Thermal magnetization of the spin-½ anisotropic XY antiferromagnet in a field on the diamond lattice at T = 16

The infinite diamond lattice has sites A and B in each cell (x,y,z). The bonds are A–B, A–B(−1,0,0), A–B(0,−1,0), A–B(0,0,−1) and their translates, where a bare letter means cell 0. Each site has Pauli matrices X, Y, Z, and H is the sum of 2 XᵢXⱼ + YᵢYⱼ over bonds and −3 Zᵢ over sites. Bound ⟨Z₁⟩, where spin 1 is on A, in any equilibrium state at temperature T = 16 that has all of H's symmetries.

Bounds are rounded outwards (lower ones down, upper ones up), unless marked "about". Gaps come from the printed numbers.

In equilibrium no local operator a can lower the free energy, which gives the energy–entropy balance ⟨a†[H,a]⟩/T ≥ ⟨a†a⟩ ln(⟨a†a⟩/⟨aa†⟩). The right side is convex, and so at least its tangent (1 + t)⟨a†a⟩ − c⟨aa†⟩ whenever c ≥ eᵗ.

Number the nearby sites 2 = B, 3 = B(−1,0,0), 4 = B(0,−1,0), 5 = B(0,0,−1), 6 = A(1,0,0), 7 = A(0,1,0), 8 = A(0,0,1). Then [H, X₁] = −2iZ₁Y₂ − 2iZ₁Y₃ − 2iZ₁Y₄ − 2iZ₁Y₅ − 6iY₁ and [H, Z₁] = −4iY₁X₂ + 2iX₁Y₂ − 4iY₁X₃ + 2iX₁Y₃ − 4iY₁X₄ + 2iX₁Y₄ − 4iY₁X₅ + 2iX₁Y₅, and so on. Symmetry, with complex conjugation, reduces the averages needed below to m₁ = ⟨Z₁⟩, m₂ = ⟨X₁X₂⟩, m₃ = ⟨Y₁Y₂⟩, m₄ = ⟨Z₁Z₂⟩, m₅ = ⟨Z₁Y₂Y₃⟩, m₆ = ⟨Z₁X₂X₃⟩, m₇ = ⟨X₂X₃⟩, m₈ = ⟨Y₂Y₃⟩, m₉ = ⟨Y₁Y₂Z₃⟩ and m₁₀ = ⟨X₁X₂Z₃⟩. Each inequality is scaled to whole numbers.

For a lower bound:
a = X₂ + iY₂ + X₁ + iY₁ has ⟨a†a⟩ = 4 − 4m₁ + 2m₂ + 2m₃, ⟨aa†⟩ = 4 + 4m₁ + 2m₂ + 2m₃ and ⟨a†[H,a]⟩ = −24 + 12m₁ − 44m₂ − 28m₃ + 12m₄ − 12m₅ − 24m₆, and with t = −1/8, c = 23/26 gives −76 + 405m₁ − 142m₂ − 90m₃ + 39m₄ − 39m₅ − 78m₆ ≥ 0.
a = X₂ + iY₂ − X₁ − iY₁ has ⟨a†a⟩ = 4 − 4m₁ − 2m₂ − 2m₃, ⟨aa†⟩ = 4 + 4m₁ − 2m₂ − 2m₃ and ⟨a†[H,a]⟩ = −24 + 36m₁ − 20m₂ − 4m₃ − 12m₄ + 12m₅ + 24m₆, and with t = −1/8, c = 23/26 gives −76 + 483m₁ − 66m₂ − 14m₃ − 39m₄ + 39m₅ + 78m₆ ≥ 0.
a = X₂ + iY₂ − X₁Z₂ has ⟨a†a⟩ = 3 − 2m₁ − 2m₂, ⟨aa†⟩ = 3 + 2m₁ + 2m₂ and ⟨a†[H,a]⟩ = −4 + 12m₁ − 26m₂ − 14m₃ + 6m₅ − 12m₆ + 24m₇, and with t = 1/4, c = 9/7 gives −8 + 326m₁ + 193m₂ − 49m₃ + 21m₅ − 42m₆ + 84m₇ ≥ 0.
a = Z₂ − iX₁Y₂ + iY₁X₂ − Z₁ has ⟨a†a⟩ = 4 − 4m₂ − 4m₃ − 4m₄, ⟨aa†⟩ = 4 + 4m₂ + 4m₃ − 4m₄ and ⟨a†[H,a]⟩ = 24 − 72m₂ − 48m₃ − 24m₄ + 48m₇ + 24m₈, and with t = 1, c = 11/4 gives 9 + 29m₂ + 32m₃ − 9m₄ + 6m₇ + 3m₈ ≥ 0.
Added with weights 4, 5, 2, 16, these make −556 + 4687m₁ − 48m₂ − 16m₃ − 183m₄ + 81m₅ − 6m₆ + 264m₇ + 48m₈ ≥ 0. As no m exceeds 1 in size, m₁ ≥ −90/4687, about −0.019.

For an upper bound:
a = X₁X₂ + Y₁Y₂ − Z₁Z₂ has ⟨a†a⟩ = 3 + 2m₂ + 2m₃ − 2m₄, ⟨aa†⟩ = 3 + 2m₂ + 2m₃ − 2m₄ and ⟨a†[H,a]⟩ = −48m₂ − 24m₃ − 48m₇ − 24m₈, and with t = 0, c = 1 gives −2m₂ − m₃ − 2m₇ − m₈ ≥ 0.
a = Z₂ + Y₁Y₂ + Z₁ − Z₁Z₂ has ⟨a†a⟩ = 4 − 4m₁ + 2m₂ + 2m₄, ⟨aa†⟩ = 4 − 4m₁ + 2m₂ + 2m₄ and ⟨a†[H,a]⟩ = 8m₁ − 64m₂ − 32m₃ + 12m₅ + 24m₆ − 48m₇ + 24m₉ + 48m₁₀, and with t = 0, c = 1 gives 2m₁ − 16m₂ − 8m₃ + 3m₅ + 6m₆ − 12m₇ + 6m₉ + 12m₁₀ ≥ 0.
a = X₂ − iY₂ has ⟨a†a⟩ = 2 + 2m₁, ⟨aa†⟩ = 2 − 2m₁ and ⟨a†[H,a]⟩ = 12 + 12m₁ − 16m₂ − 8m₃, and with t = 1/2, c = 5/3 gives 13 − 67m₁ − 12m₂ − 6m₃ ≥ 0.
a = X₂ − iY₂ + X₁Z₂ has ⟨a†a⟩ = 3 + 2m₁ − 2m₂, ⟨aa†⟩ = 3 − 2m₁ + 2m₂ and ⟨a†[H,a]⟩ = 20 + 24m₁ − 38m₂ − 26m₃ − 6m₅ + 12m₆ + 24m₇, and with t = 1/2, c = 5/3 gives 42 − 116m₁ + 95m₂ − 39m₃ − 9m₅ + 18m₆ + 36m₇ ≥ 0.
a = X₂ − iY₂ + X₁Z₂ − iY₁Z₂ has ⟨a†a⟩ = 4 + 4m₁ − 2m₂ − 2m₃, ⟨aa†⟩ = 4 − 4m₁ + 2m₂ + 2m₃ and ⟨a†[H,a]⟩ = 36 + 36m₁ − 68m₂ − 40m₃ + 24m₇ + 12m₈ − 12m₉ − 24m₁₀, and with t = 1, c = 11/4 gives 21 − 67m₁ + 21m₂ + 28m₃ + 6m₇ + 3m₈ − 3m₉ − 6m₁₀ ≥ 0.
Added with weights 35, 5, 20, 2, 10, these make 554 − 2232m₁ + 10m₂ + 7m₃ − 3m₅ + 66m₆ + 2m₇ − 5m₈ ≥ 0. As no m exceeds 1 in size, m₁ ≤ 647/2232, about 0.290.

Imposing this for every a on k connected sites, at 12 equally spaced t up to ±0.6875, with stationarity and positive density matrices on k + 1 sites, is a semidefinite program. Gaps are relative to the last interval's midpoint, 0.179.
k | shapes of k sites | unknown averages | m₁ ≥ | m₁ ≤ | gap | time
1 | 1 | 4 | −0.101 | 0.350 | 252% | 0.08 s
2 | 1 | 12 | 0.133 | 0.221 | 49% | 0.1 s
3 | 1 | 74 | 0.147 | 0.211 | 36% | 2 s

At k = 3, the range is [−0.989, 0.989] without the balance inequalities, [0.147, 0.378] with only the negative t, [0.127, 0.211] with only the positive t, and [0.146, 0.214] with four t up to ±0.5625. Leaving out stationarity changes neither end by as much as 0.001. At other temperatures, with the t spaced to suit, it is [0.044, 0.049] at T = 64, [0.084, 0.101] at T = 32, [0.192, 0.421] at T = 8 and [0.136, 0.667] at T = 4.